From density inequalities to an energy bound: Fr⁵⁹⁺

Fr⁵⁹⁺ (nickel-like francium) has 28 electrons and a fixed nucleus, with H = Σᵢ(−½∇ᵢ² − 87/rᵢ) + W (continuum, nonrelativistic, atomic units), where W sums 1/rᵢⱼ over 378 pairs. A state with density ρ has kinetic energy T ≥ K∫ρ^(5/3) with K = 2.235 (Lieb–Thirring, with Frank, Hundertmark, Jex and Nam's constant), and ⟨W⟩ ≥ D(ρ) − C∫ρ^(4/3) with C = 1.68 (Lieb–Oxford), where D is the Hartree energy. Use them to bound Fr⁵⁹⁺'s lowest energy E.

Bounds are rounded outwards (lower ones down, upper ones up). Gaps and percentages come from the printed numbers.

The Hartree–Fock determinant [Ar] 3d¹⁰ ¹S gives E ≤ −19610. It has T = 19611 against K∫ρ^(5/3) = 14538, and a repulsion 264 below its Hartree energy against the allowance C∫ρ^(4/3) = 569 (ρ spherically averaged). So Lieb–Thirring gives away 5073, or 26% of T, and Lieb–Oxford 305.

Without W, Lieb–Thirring gives E ≥ −1.471 × 87² × 28^(1/3) ≥ −33810, where the exact shells give −87²(2/2 + 8/8 + 18/18) ≥ −22707. To keep W, use D(ρ) ≥ ∫Vρ − D(σ), which drops D(ρ − σ) ≥ 0. Here σ is a sum of Gaussians of charges q and radii a, with the potential V = Σq erf(r/a)/r. Then E ≥ 28μ − D(σ) + ∫min[Kρ^(5/3) − Cρ^(4/3) − (87/r − V + μ)ρ], minimized over ρ at each point. With (q, a) = (0.3, 0.0028), (1.8, 0.013), (7.1, 0.04), (19, 0.11) and μ = −220, E ≥ −30256. That is still 7549 below the bare shells.

Instead, apply Lieb–Thirring only to a share ε of T, just to tame the concave term, and keep the rest exact. As f(ρ) = εKρ^(5/3) − Cρ^(4/3) ≥ −C²ρ/(4εK), that costs about εT + 28C²/(4εK) = 19611ε + 8.84/ε, which suggests ε ≈ 0.021. The full bound is best at ε = 0.021, which leaves 28 electrons in h = −0.4895∇² − 87/r + V − C²/(0.084K), a shift of about 15.0. Then (q, a) = (1.3, 0.01), (6.1, 0.042), (20.7, 0.13) gives D(σ) ≤ 3218.9 (the unrounded sum of self-energies near 67.4, 353, 1315 and cross terms near 207, 233, 1043) and, per electron, the lower bounds 1s² −3464.1, 2s² −702.9, 2p⁶ −682.7, 3s² −269.3, 3p⁶ −260.2, 3d¹⁰ −243.7, so E ≥ −16967.0 − 3218.9 ≥ −20186.

A better line under f is a tangent to its convex envelope g, taken at the local value of σ: f(ρ) ≥ g(σ) + g′(σ)(ρ − σ). For ε = 0.028, g = f above ρ = (C/(2εK))³ = 2418, where the determinant has about 8.1 electrons. Now h = −0.486∇² − 87/r + V + g′(σ), with (q, a) = (0.18, 0.0053), (1.2, 0.012), (6, 0.043), (20.6, 0.13). The tables give its terms at a few radii (adding V's parts as rounded), and then its filled levels beside the unscreened ones.

r | σ | V | g′(σ)
0.01 | 83000 | 18 + 91 + 155 + 178 = 442 | 101
0.02 | 20300 | 9 + 59 + 147 + 177 = 392 | 16.5
0.05 | 4960 | 4 + 24 + 108 + 170 = 306 | −7.87
0.1 | 993 | 2 + 12 + 60 + 149 = 223 | −11.3
0.2 | 158 | 0.9 + 6.0 + 30.0 + 100.0 = 136.9 | −11.3
0.5 | under 0.001 | 0.4 + 2.4 + 12.0 + 41.2 = 56.0 | −11.3

subshell | electrons | −87²/(1.944n²) | determinant's orbital energy | level ≥
1s | 2 | −3894 | −3438 | −3410.6
2s | 2 | −973 | −698 | −698.7
2p | 6 | −973 | −678 | −681.5
3s | 2 | −433 | −261 | −266.6
3p | 6 | −433 | −252 | −258.3
3d | 10 | −433 | −235 | −242.7

With D(σ) ≤ 3179.7 (the unrounded sum of self-energies near 2.44, 47.9, 334, 1302 and cross terms near 18.6, 28.1, 32.2, 182, 214, 1019) and ∫[σg′(σ) − g(σ)] ≤ 115.1, E ≥ −16817.6 − 3179.7 − 115.1 ≥ −20113. Other shares, with σ refitted, give:

ε | constant shift: E ≥ | tangent: E ≥ | gain
0.007 | −20748 | −20747 | 1
0.01 | −20428 | −20424 | 4
0.06 | −20731 | −20239 | 492
0.1 | −21586 | −20454 | 1132

Evaluating each step in the determinant splits the gap (uncertified):

step | constant, ε = 0.021 | tangent, ε = 0.028
Lieb–Oxford | 305.0 | 305.0
Lieb–Thirring on εT | 106.5 | 142.0
replacing f by a line | 156.9 | 49.9
D(ρ − σ) | 0.8 | 0.2
the rest (orbital relaxation, mesh and rounding) | 6.8 | 5.9

The pointwise, constant and tangent bounds miss the determinant by 54%, 2.9% and 2.6% of its energy. In the last, Lieb–Oxford causes 61% of the gap. The bound −20113 closes 84% of the bare shells' gap. Onsager's smearing, which needs no share of T, gives the best bound, E ≥ −19855. The pointwise, constant and tangent bounds took 0.4, 0.6 and 3 seconds, but the constant one started from the σ of Onsager's bound, which took 2.